Three quarks of masses 1, 1 and 3/2 with a Coulomb strength of 0.1

In the 3D continuum (ħ = 1), with no exchange symmetry imposed, H = p₁²/2 + p₂²/2 + p₃²/3 + Σ (rᵢⱼ − 1/(10rᵢⱼ)). Bound the lowest energy E at zero total momentum.

Final and intermediate bounds are rounded outwards (lower ones down, upper ones up), with their coefficients rounded in the safe direction. Gaps come from the printed numbers.

1. Sharing the kinetic energy. Each of these momenta is conjugate to its pair's separation, and is squared using p₁ + p₂ + p₃ = 0:
k₁₂ = p₁/2 − p₂/2, k₁₂² = p₁²/2 + p₂²/2 − p₃²/4
k₁₃ = 0.56p₁ − 0.44p₃, k₁₃² = 0.56p₁² − 0.2464p₂² + 0.44p₃²
k₂₃ = 0.56p₂ − 0.44p₃, k₂₃² = −0.2464p₁² + 0.56p₂² + 0.44p₃²
The kinetic energy is at least 0.647k₁₂² + 0.562k₁₃² + 0.562k₂₃², term by term:
p₁²: (1/2)·0.647 + 0.56·0.562 − 0.2464·0.562 ≤ 1/2
p₂²: (1/2)·0.647 − 0.2464·0.562 + 0.56·0.562 ≤ 1/2
p₃²: −(1/4)·0.647 + 0.44·0.562 + 0.44·0.562 ≤ 1/3

2. The pairs. H is at least the sum of three pair Hamiltonians, each its ak² plus its potential. If φu > 0 and Q = r(h − ε)(φu)/φ ≥ 0, then h ≥ ε, by Barta's inequality. The polynomial u is the series solution of Q = 0, cut off and rounded down.
As 0.647 ≥ 1/1.55, pair 12 is at least h/1.55, with h = −∇² − 0.155/r + 1.55r.
ε = 2.89, φ = exp(−2.3r): Q = −ru″ − (2 − 4.6r)u′ + (4.445 − 8.18r + 1.55r²)u.
Then u = 1 + 2.22r + 1.98r² + 0.867r³ gives Q ≥ 0.005 + 0.0199r + 0.0035r² + 3.063r³ − 4.024r⁴ + 1.343r⁵ ≥ 0, as 4.024² ≤ 4·3.063·1.343.
As 0.562 ≥ 1/1.78, pairs 13 and 23 are each at least h/1.78, with h = −∇² − 0.178/r + 1.78r.
ε = 3.15, φ = exp(−2.3r): Q = −ru″ − (2 − 4.6r)u′ + (4.422 − 8.44r + 1.78r²)u.
Then u = 1 + 2.21r + 1.91r² + 0.762r³ gives Q ≥ 0.002 + 0.03862r + 0.00162r² + 1.698r³ − 3.032r⁴ + 1.356r⁵ ≥ 0, as 3.032² ≤ 4·1.698·1.356.
So E ≥ 2.89/1.55 + 3.15/1.78 + 3.15/1.78 ≥ 5.403.

3. A Gaussian. Take ψ = exp(−(3r₁₂² + 4r₁₃² + 4r₂₃²)/2), and read its coefficients as conductances, with Laplacian
L = [7, −3, −4; −3, 7, −4; −4, −4, 8].
With node 3 grounded, its inverse is [7, 3; 3, 7]/40.
The resistances Rᵢⱼ are 8 (12), 7 (13) and 7 (23), over 40. Each component of rᵢⱼ has the variance Rᵢⱼ/2, so ⟨r⟩ = 2√(R/π) and ⟨1/r⟩ = 2/√(πR), while ⟨pᵢ²⟩ = 3Lᵢᵢ/2. The kinetic energy is (3/4)(7 + 7 + 8/(3/2)) = 29/2, Σ⟨1/r⟩ = 2√(40/π)·(1/√8 + 1/√7 + 1/√7) ≥ 7.9178, and Σ⟨r⟩ = 2(√8 + √7 + √7)/√(40π) ≤ 1.4487.

4. The upper bound. Stretching that state by t gives ⟨H⟩ ≤ 29/(2t²) + 1.4487t − 0.79178/t. At t = 2.65, E ≤ 5.606.

Result: 5.403 ≤ E ≤ 5.606. The gap is 9.9% of the trial state's kinetic energy, (29/2)/2.65² ≈ 2.06. Exact pair levels, which guided each ε, would give 5.575, and a basis of Gaussians gives 5.586 (both uncertified).

Second case. With no exchange symmetry imposed, H = p₁²/2 + p₂²/2 + p₃²/3 + Σ (rᵢⱼ − 1/(4rᵢⱼ)).

1. Sharing the kinetic energy. As in the last case.

2. The pairs.
As 0.647 ≥ 1/1.55, pair 12 is at least h/1.55, with h = −∇² − 0.3875/r + 1.55r.
ε = 2.67, φ = exp(−2.3r): Q = −ru″ − (2 − 4.6r)u′ + (4.2125 − 7.96r + 1.55r²)u.
Then u = 1 + 2.106r + 1.766r² + 0.7060r³ gives Q ≥ 0.0005 + 0.003125r + 0.000715r² + 1.9237r³ − 2.8825r⁴ + 1.0943r⁵ ≥ 0, as 2.8825² ≤ 4·1.9237·1.0943.
As 0.562 ≥ 1/1.78, pairs 13 and 23 are each at least h/1.78, with h = −∇² − 0.445/r + 1.78r.
ε = 2.87, φ = exp(−2.4r): Q = −ru″ − (2 − 4.8r)u′ + (4.355 − 8.63r + 1.78r²)u.
Then u = 1 + 2.17r + 1.87r² + 0.762r³ gives Q ≥ 0.015 + 0.01635r + 0.00475r² + 2.015r³ − 3.248r⁴ + 1.356r⁵ ≥ 0, as 3.248² ≤ 4·2.015·1.356.
So E ≥ 2.67/1.55 + 2.87/1.78 + 2.87/1.78 ≥ 4.947.

3. A Gaussian. As in the last case.

4. The upper bound. Stretching that state by t gives ⟨H⟩ ≤ 29/(2t²) + 1.4487t − 1.9794/t. At t = 2.55, E ≤ 5.148.

Result: 4.947 ≤ E ≤ 5.148. The gap is 9.0% of the trial state's kinetic energy, (29/2)/2.55² ≈ 2.23. Exact pair levels would give 5.100, and a basis of Gaussians gives 5.117 (both uncertified).